Relaxation rate of a birth–death process with division

A count n = 0, 1, 2, … rises by one at rate b(n) = 6 + n (inflow + division) and falls by one at rate d(n) = n + 0.25n(n − 1) + 0.02n(n − 1)(n − 2) (decay + pairwise competition + three-body loss). Bound the generator's gap Δ, with no cut-off on n.

Bounds are rounded outwards (lower ones down, upper ones up), and the constant B in Hardy's inequality is rounded up. Percentages come from the printed bounds.

For any observable f, the differences f(n+1) − f(n) decay under a tridiagonal matrix whose row n is −d(n), a(n) = b(n) + d(n+1), −b(n+1). Constants drop out, so its lowest level is Δ. A positive trial vector with successive ratios v(n) gives Chen's Barta-type bound Δ ≥ inf κ(n), κ = a(n) − d(n)/v(n−1) − b(n+1)v(n).
With v = 1, κ = 0.06n² + 0.44n, and runs 0, 0.5, 1.12, 1.86, 2.72, 3.7, …. Its least value is at n = 0, and gives no bound.

From π(n+1)/π(n) = b(n)/d(n+1), the equilibrium π runs 0.0062, 0.037, 0.104, 0.181, 0.217, 0.194, 0.134, 0.074, 0.034, 0.013, 0.0041, …, with median 4. Hardy's inequality gives Δ ≥ 1/(4B), where B is the largest product of a tail's probability and the resistance Σ1/(πb) between it and the median. From the unrounded π, the largest on each side are 0.148 × 1.81 for n ≤ 2 and 0.260 × 0.929 for n ≥ 6. So Δ ≥ 1/(4 × 0.268) ≥ 0.932.

To force κ ≥ x, take p(n) = b(n+1)v(n) from the pivots p(n) = a(n) − x − b(n)d(n)/p(n−1):
n | b | d | a | p at x = 2.62, rounded down | at 2.63, up
0 | 6 | 0 | 7 | 4.38 | 4.37
1 | 7 | 1 | 9.5 | 5.281 | 5.269
2 | 8 | 2.5 | 12.62 | 6.212 | 6.195
3 | 9 | 4.62 | 16.48 | 7.166 | 7.139
4 | 10 | 7.48 | 21.2 | 8.141 | 8.093
5 | 11 | 11.2 | 26.9 | 9.146 | 9.047
6 | 12 | 15.9 | 33.7 | 10.21 | 9.981
7 | 13 | 21.7 | 41.72 | 11.47 | 10.83
8 | 14 | 28.72 | 51.08 | 13.4 | 11.33
9 | 15 | 37.08 | 61.9 | 17.77 | 10.18
10 | 16 | 46.9 | 74.3 | – | −2.043
As p(9) ≥ b(10), continue with v = 1. Then κ(10 + j) − 2.62 ≥ 0.06j² + 1.64j + 7.78 ≥ 0, so Δ ≥ 2.62. The pivot −2.043 shows that a finite block has a level at or below 2.63, so Δ ≤ 2.63.

The same two tests, with x optimized:
pivots kept | tail v | Δ ≥ | Δ ≤ | width over the best upper bound | seconds
2 | 1 | 0.433 | 5.33 | 186% | 0.05
4 | 1 | 1.43 | 3.77 | 89% | 0.04
6 | 1 | 2.27 | 3.02 | 29% | 0.04
8 | 1 | 2.579 | 2.709 | 4.9% | 0.04
10 | 1 | 2.6233 | 2.6358 | 0.48% | 0.04
12 | 1 | 2.62652 | 2.62719 | 0.026% | 0.04
14 | 1 | 2.62666 | 2.62669 | 0.0011% | 0.05

So 2.62666 ≤ Δ ≤ 2.62669, a width of 0.0011% of the upper bound. Hardy reaches 35% of that bound. The test function n has ⟨b⟩/Var n ≈ 10.4/3.36, about 1.18 times that bound (uncertified).